Nine quantum particles joined as a tree with seven leaves: bounds from springs

Nine distinguishable particles of mass 1, except that numbers 3, 4 and 5 have mass 4, move in the three-dimensional continuum at zero total momentum. They are bonded along 12, 13, 14, 15, 26, 27, 28, 29, and H = Σpᵢ²/2mᵢ + Σ_bonds v(r), with ħ = 1. Bound the ground-state energy E for v = √r and v = r.

Bounds are rounded outwards (lower ones down, upper ones up), and the constants in their formulas in the safe direction. Percentages come from the printed numbers.

If the kinetic energy is at least Σap², with each p conjugate to its bond, then E is at least the sum of the lowest levels e(a) of ap² + v. The naive split divides each particle's 1/2m equally among its bonds. Any springs kr²/2 on the bonds give a split that wastes nothing: if their ground state has ⟨r²⟩ = (3/2)D on a bond, then a = kD²/2 and p = Σₗ⟨rₗ·r⟩pₗ/⟨r²⟩ (optimized Hall–Post). In the tables D, a and e are rounded down in turn, and sums count each bond of a row. For k = 1 the normal modes' z = ω² solve (4z − 1)²(z − 1)³(4z³ − 41z² + 103z − 18) = 0, and are 0.189, 0.250, 0.250, 1, 1, 1, 3.82, 6.24, so Σω = ΣD ≈ 8.887.
bonds | naive a | D | a
12 | 1/8 + 1/10 = 9/40 | 1.073815 | 0.576539
13, 14, 15 | 1/8 + 1/8 = 1/4 | 0.891829 | 0.397679
26, 27, 28, 29 | 1/10 + 1/2 = 3/5 | 1.284507 | 0.824979

For v = √r, scaling gives e(a) ≥ 1.83339 a^(1/5). The best springs obey k ∝ 1/D^(3/4), solved by iteration (0.08 s) and rounded.
bond | naive e | e at k = 1 | tuned k | D | a | e
12 | 1.360 | 1.64217 | 0.81 | 1.19082 | 0.57431 | 1.64090
13 (×3) | 1.389 | 1.52461 | 1 | 0.89807 | 0.40326 | 1.52887
26 (×4) | 1.655 | 1.76418 | 0.65 | 1.58744 | 0.81898 | 1.76160
Summing over bonds gives E ≥ 12.147 (naive), 13.27272 (k = 1) and 13.27391 (tuned k). Parabolas α + 0.231 kr²/2 that touch v lie above it, so envelope theory gives Σα + (3/2)Σω ≤ 8.432 + 11.680 × √0.231, and E ≤ 14.046. A Gaussian with variances sD has ⟨H⟩ ≤ 2.9199/s + 10.428 s^(1/4), so E ≤ 13.334 at s = 1.09. Write it as exp(−ρ²/4s). Any function of this hyperradius ρ sees at most −0.48665∇² + 4.7486 √ρ in 24 dimensions, the operator that reproduces those terms, so E ≤ 13.325. On a tree, a product of two-body ground states has no cross terms, so E ≤ 5 e(1) + 3 e(5/8) ≤ 14.174, as e(1) ≤ 1.8334.
Thus 13.27391 ≤ E ≤ 13.325. Relative to the best upper bound, the three splits fall short by 8.8%, 0.39% and 0.38%, and the envelope misses by 5.4%. Tuning the springs closes 2% of the gap left at k = 1.

For v = r, scaling gives e(a) ≥ 2.3381 a^(1/3). The best springs obey k ∝ 1/√D, solved by iteration (0.09 s) and rounded.
bond | naive e | e at k = 1 | tuned k | D | a | e
12 | 1.422 | 1.94598 | 0.89 | 1.136721 | 0.574999 | 1.94425
13 (×3) | 1.472 | 1.71938 | 1 | 0.895369 | 0.400842 | 1.72393
26 (×4) | 1.972 | 2.19285 | 0.79 | 1.442430 | 0.821838 | 2.19007
Summing over bonds gives E ≥ 13.726 (naive), 15.87552 (k = 1) and 15.87632 (tuned k). Parabolas α + 0.819 kr²/2 that touch v lie above it, so envelope theory gives Σα + (3/2)Σω ≤ 5.609 + 12.384 × √0.819, and E ≤ 16.817. A Gaussian with variances sD has ⟨H⟩ ≤ 3.09596/s + 13.8975 √s, so E ≤ 15.922 at s = 0.583. Functions of its hyperradius see at most −0.515994∇² + 2.86652 ρ in 24 dimensions, so E ≤ 15.915. On a tree, a product of two-body ground states has no cross terms, so E ≤ 5 e(1) + 3 e(5/8) ≤ 17.688, as e(1) ≤ 2.33811.
Thus 15.87632 ≤ E ≤ 15.915. Relative to the best upper bound, the three splits fall short by 14%, 0.25% and 0.24%, and the envelope misses by 5.7%. Tuning the springs closes 2% of the gap left at k = 1.